Extended Bose–Hubbard model on the face-centred cubic lattice at filling 1/3

Each site of the infinite face-centred cubic lattice holds any number of bosons, n = b†b. A site has 12 neighbours.
H = −Σ_⟨ij⟩ K_ij + 10 Σ_⟨ij⟩ n_i n_j + Σ u_i, with K_ij = b_i†b_j + h.c. and u = 50n(n − 1).
Bound e, the lowest energy per site at mean density ⟨n⟩ = 1/3.

Bounds and percentage ranges are rounded outwards (lower ends down, upper ends up). Gaps and other percentages come from the printed numbers.

Anderson's bound writes H as a sum of overlapping cluster Hamiltonians h, each at least its lowest level. A chemical potential handles the density: replacing u by v = u + 12n shifts e by 4. Each h conserves N = Σ n, so small N can be diagonalized (levels at or near the minimum are rounded down, to certified floors). For the tail of large N, h is bounded by a sum of one-site floors, since ±K_ij ≤ n_i + n_j, and n_i n_j ≥ 0.
A bond has h = −K₁₂ + 10n₁n₂ + (1/12)(v₁ + v₂). On |1, 1⟩, |2, 0⟩ (symmetrized) it is [12, −2; −2, 31/3]. For N = 0…2 the lowest levels are 0, −0.0001, 9. For whole n the floor is (25/6)n² − (25/6)n ≥ 0 on each end, so h ≥ 0 for all N. So e ≥ −4 + 6 × (−0.0001) ≥ −4.001.

For the star of bonds around a site, let h be 0.5u + 0.01n at the centre, plus the mean of 0.5u − 1.75n − 6K + 60n n_centre over its 12 neighbours. For N = 0…16 the lowest levels are 0, −1.802, −1.228, −1.153, −1.176, −1.23, −1.299, −1.376, −1.457, −1.542, −1.628, −1.717, −1.8058, 2.116, 6.071, 10.05, 14.05. For whole n the floor is 25n² − 30.99n ≥ 3n − 8.99 on the centre and (25/12)n² − (131/48)n ≥ 3n − 175/48 on each of 12 tips, so h ≥ 3N − 52.74, which is at least −1.74 from N = 17 on. The stars add up to H with u replaced by u − 1.74n, so e ≥ 0.58 − 1.8058 ≥ −1.226.

Trial states bound e from above. The best Gutzwiller product of one-site states that was found has probabilities P(0), P(1), … ≈ 0.884, 0.116, <0.001, … with |⟨b⟩| = 0.33 on 3 of 4 sites, and 0.021, 0.974, 0.005, <0.001, … with |⟨b⟩| = 0.24 on 1 of 4 sites. From its unrounded amplitudes, on-site energy 0.15, neighbours' interaction 3.839 and hopping −1.121 give e ≤ 2.868. Products of clusters of 2 sites, holding 1/12 of the bonds, give 2.840. Those of 3 and 1 sites, holding 1/8 of the bonds, give 2.828. Those of 4 sites, holding 1/4 of the bonds, give 2.782.

In the table, a cluster's bonds first have equal weights within a class, each with its share of its ends. Then each u, n, K_ij and n_i n_j gets its own weight. The chemical potential is optimized for every entry. Sectors up to the listed N are certified one by one, on symmetric states, which hold the lowest level by Perron–Frobenius. A 4-clique is four mutually bonded sites, and also counts as two triangles on one bond. Gaps from the reweighted bounds to 2.782 are relative to T = 1.20, the size of the hopping energy in the cluster product.
clusters | sites | N ≤ | states in the largest sector | e ≥ (equal) | e ≥ (reweighted) | gap | seconds
bonds | 2 | 24 | 13 | −4.001 | −4.001 | 565% | 0.05
triangles | 3 | 4 | 4 | −4.001 | −4.001 | 565% | 0.02
4-cliques | 4 | 6 | 9 | −0.204 | −0.204 | 249% | 0.05
two triangles on one bond | 4, 4, 4 | 6 | 30 | −1.746 | −0.205 | 249% | 0.4
stars | 13 | 17 | 1186 | −1.667 | −1.223 | 334% | 0.5

At the optimum the 4-site cluster has N = 1 and 2 with weights 0.67 and 0.33, and P(n) ≈ 0.669, 0.328, 0.003, <0.001, …, against 0.668, 0.331, 0.001, <0.001, … in the cluster product. Thus −0.204 ≤ e ≤ 2.782, and the Gutzwiller bound is too high by 7.1% to 256% of T.

With the hopping scaled by s, using reweighted 4-cliques:
s | e ≥ | Gutzwiller e ≤ | its largest |⟨b⟩|
1/4 | 2.484 | 3.320 | 0.47
1/2 | 1.608 | 3.266 | 0.47
3/4 | 0.710 | 3.128 | 0.32
5/4 | −1.133 | 2.562 | 0.34
3/2 | −2.072 | 2.179 | 0.45
2 | −3.976 | 0.593 | 0.53
As e is concave in s, the true hopping energy at s = 1 is at least (−3.976 − 2.782)/1 = −6.758.